Adding strictly correlated electrons to 6 sites of a square lattice

A finite lattice model has any number of electrons, at most one per site. The sites are A (2,0), B (0,2), C (1,2), D (2,2), E (2,3), F (3,3). The Coulomb pair energy 36/r is rounded to w = 36, 25, 18, 16, 13, 12, 11 at squared distances r² = 1, 2, 4, 5, 8, 9, 10. For 0 ≤ x ≤ 0.8 the mean occupations are ρ = A x, B 0.2 + x, C 0.95, D 0.9, E 0.4, F 0.1 + x. A plan is a mixture of configurations (lists of occupied sites) with these means, and V(x) is the least mean repulsion of any plan.

The pair energies are
   B  C  D  E  F
A 13 16 18 12 11
B    36 18 16 11
C       36 25 16
D          36 25
E             36

Lower bounds. For a potential u on the sites, let c be the least of repulsion minus summed u over the 64 configurations. Averaging over a plan gives V(x) ≥ c + Σ u_i ρ_i(x), a line of slope u_A + u_B + u_F. Each u below is optimal at the stated x, and a configuration that attains c is in brackets.
1. At x = 0, u = (30, 54, 81, 74, 61, 41) has c = 53 − 172 = −119 (ACE) and Σuρ = 182.85 + 125x, so V ≥ 63.85 + 125x.
2. At x = 0.8, u = (59, 83, 118, 122, 114, 88) has c = 226 − 496 = −270 (ABCDE) and Σuρ = 292.9 + 230x, so V ≥ 22.9 + 230x.
3. Lines 1 and 2 cross at x = 0.39, where u = (46, 66, 96, 91, 73, 52) has c = 118 − 281 = −163 (ABCE) and Σuρ = 220.7 + 164x, so V ≥ 57.7 + 164x.
4. Lines 1 and 3 cross at x ≈ 0.16, where u = (43, 63, 90, 87, 70, 50) has c = 113 − 263 = −150 (ABDE) and Σuρ = 209.4 + 156x, so V ≥ 59.4 + 156x.
5. Lines 2 and 3 cross at x ≈ 0.53, where u = (58, 78, 108, 103, 95, 74) has c = 200 − 421 = −221 (ABCDF) and Σuρ = 256.3 + 210x, so V ≥ 35.3 + 210x.
6. Lines 1 and 4 cross at x ≈ 0.14, where u = (34, 54, 81, 78, 61, 41) has c = 70 − 193 = −123 (ACD) and Σuρ = 186.45 + 129x, so V ≥ 63.45 + 129x.
7. Lines 3 and 4 cross at x ≈ 0.21, where u = (45, 65, 94, 89, 72, 52) has c = 118 − 276 = −158 (ABCE) and Σuρ = 216.4 + 162x, so V ≥ 58.4 + 162x.
8. Lines 3 and 5 cross at x ≈ 0.49, where u = (58, 78, 108, 103, 84, 63) has c = 200 − 410 = −210 (ABCDF) and Σuρ = 250.8 + 199x, so V ≥ 40.8 + 199x.
9. Lines 2 and 5 cross at x = 0.62, where u = (58, 82, 112, 116, 108, 83) has c = 200 − 451 = −251 (ABCDF) and Σuρ = 278.7 + 223x, so V ≥ 27.7 + 223x.
10. Lines 3 and 8 cross at x ≈ 0.48, where u = (47, 67, 97, 92, 73, 52) has c = 137 − 303 = −166 (ABCD) and Σuρ = 222.75 + 166x, so V ≥ 56.75 + 166x.
11. Lines 5 and 9 cross at x ≈ 0.58, where u = (58, 82, 112, 107, 99, 74) has c = 200 − 433 = −233 (ABCDF) and Σuρ = 266.1 + 214x, so V ≥ 33.1 + 214x.
12. Lines 2 and 9 cross at x ≈ 0.69, where u = (58, 82, 117, 121, 113, 88) has c = 200 − 466 = −266 (ABCDF) and Σuρ = 290.45 + 228x, so V ≥ 24.45 + 228x.

Upper bounds. At both ends, and wherever the highest line changes, a plan attains it:
x = 0: 0.45 CD + 0.25 CDE + 0.1 BCE + 0.1 CDF + 0.05 BCD + 0.05 BDE costs 0.45·36 + 0.25·97 + 0.1·77 + 0.1·77 + 0.05·90 + 0.05·70 = 63.85.
Lines 1 and 6, x = 0.4/4 = 0.1: 0.25 BCD + 0.25 CDE + 0.2 CDF + 0.15 CD + 0.1 ACE + 0.05 BDE costs 0.25·90 + 0.25·97 + 0.2·77 + 0.15·36 + 0.1·53 + 0.05·70 = 76.35.
Lines 6 and 4, x = 4.05/27 = 0.15: 0.3 BCD + 0.25 CDE + 0.25 CDF + 0.1 ACE + 0.05 ACD + 0.05 BDE costs 0.3·90 + 0.25·97 + 0.25·77 + 0.1·53 + 0.05·70 + 0.05·70 = 82.8.
Lines 4 and 7, x = 1/6: 19/60 BCD + 4/15 CDF + 0.25 CDE + 0.1 ACE + 0.05 ABDE + 1/60 ACD costs (19/60)·90 + (4/15)·77 + 0.25·97 + 0.1·53 + 0.05·113 + (1/60)·70 = 85.4.
Lines 7 and 3, x = 0.7/2 = 0.35: 0.4 BCDF + 0.25 CDE + 0.15 ACD + 0.1 ABCE + 0.05 ABDE + 0.05 ACDF costs 0.4·142 + 0.25·97 + 0.15·70 + 0.1·118 + 0.05·113 + 0.05·122 = 115.1.
Lines 3 and 10, x = 0.95/2 = 0.475: 0.525 BCDF + 0.25 ACDE + 0.1 ABCE + 0.05 ABDE + 0.05 ACDF + 0.025 ACD costs 0.525·142 + 0.25·143 + 0.1·118 + 0.05·113 + 0.05·122 + 0.025·70 = 135.6.
Lines 10 and 8, x = 15.95/33 = 29/60: 31/60 BCDF + 0.25 ACDE + 0.1 ABCE + 1/15 ACDF + 0.05 ABDE + 1/60 ABCD costs (31/60)·142 + 0.25·143 + 0.1·118 + (1/15)·122 + 0.05·113 + (1/60)·137 = 8219/60.
Lines 8 and 5, x = 5.5/11 = 0.5: 0.5 BCDF + 0.25 ACDE + 0.1 ABCE + 0.05 ABCDF + 0.05 ABDE + 0.05 ACDF costs 0.5·142 + 0.25·143 + 0.1·118 + 0.05·200 + 0.05·113 + 0.05·122 = 140.3.
Lines 5 and 11, x = 2.2/4 = 0.55: 0.45 BCDF + 0.25 ACDE + 0.15 ABCDF + 0.05 ABCE + 0.05 ABCEF + 0.05 ABDE costs 0.45·142 + 0.25·143 + 0.15·200 + 0.05·118 + 0.05·192 + 0.05·113 = 150.8.
Lines 11 and 9, x = 5.4/9 = 0.6: 0.35 BCDF + 0.25 ABCDF + 0.2 ACDE + 0.1 ABCEF + 0.05 ABDE + 0.05 BCDE costs 0.35·142 + 0.25·200 + 0.2·143 + 0.1·192 + 0.05·113 + 0.05·167 = 161.5.
Lines 9 and 12, x = 3.25/5 = 0.65: 0.35 ABCDF + 0.25 BCDF + 0.15 ACDE + 0.1 ABCEF + 0.1 BCDE + 0.05 ABDEF costs 0.35·200 + 0.25·142 + 0.15·143 + 0.1·192 + 0.1·167 + 0.05·196 = 172.65.
Lines 12 and 2, x = 1.55/2 = 0.775: 0.6 ABCDF + 0.125 BCDEF + 0.1 ABCEF + 0.1 BCDE + 0.05 ABDEF + 0.025 ACDE costs 0.6·200 + 0.125·255 + 0.1·192 + 0.1·167 + 0.05·196 + 0.025·143 = 201.15.
x = 0.8: 0.6 ABCDF + 0.15 BCDEF + 0.1 ABCEF + 0.05 ABCDE + 0.05 ABDEF + 0.05 BCDE costs 0.6·200 + 0.15·255 + 0.1·192 + 0.05·226 + 0.05·196 + 0.05·167 = 206.9.
Mixing neighbouring plans attains it in between, so V is exact throughout. Its greatest sag below its end-to-end chord is 13.29, and relative to that the largest gap was 68% with 2 lines, 14% with 3 or 4, 3.5% with 5 to 8 and 1.3% with 9 to 11.

At a kink two potentials are optimal, so their difference stops a combination of counts n from fluctuating:
x | slope | in every optimal plan
0.1 | 125 → 129 | n(AD) = 1
0.15 | 129 → 156 | n(ABCDEF) = 3
1/6 | 156 → 162 | 2n(C) + n(ABDEF) = 4
0.35 | 162 → 164 | 2n(CD) + n(ABE) = 5
0.475 | 164 → 166 | n(ABCD) = 3
29/60 | 166 → 199 | n(ABCDEF) = 4
0.5 | 199 → 210 | n(EF) = 1
0.55 | 210 → 214 | n(BCDE) = 3
0.6 | 214 → 223 | n(DEF) = 2
0.65 | 223 → 228 | n(CDEF) = 3
0.775 | 228 → 230 | n(ABCDE) = 4
For any bias b between 166 and 199, V(x) − bx is least at x = 29/60. Of the slope's overall rise of 105, the kinks where the total number is sharp carry 27 at x = 0.15 (three electrons) and 33 at x = 29/60 (four electrons).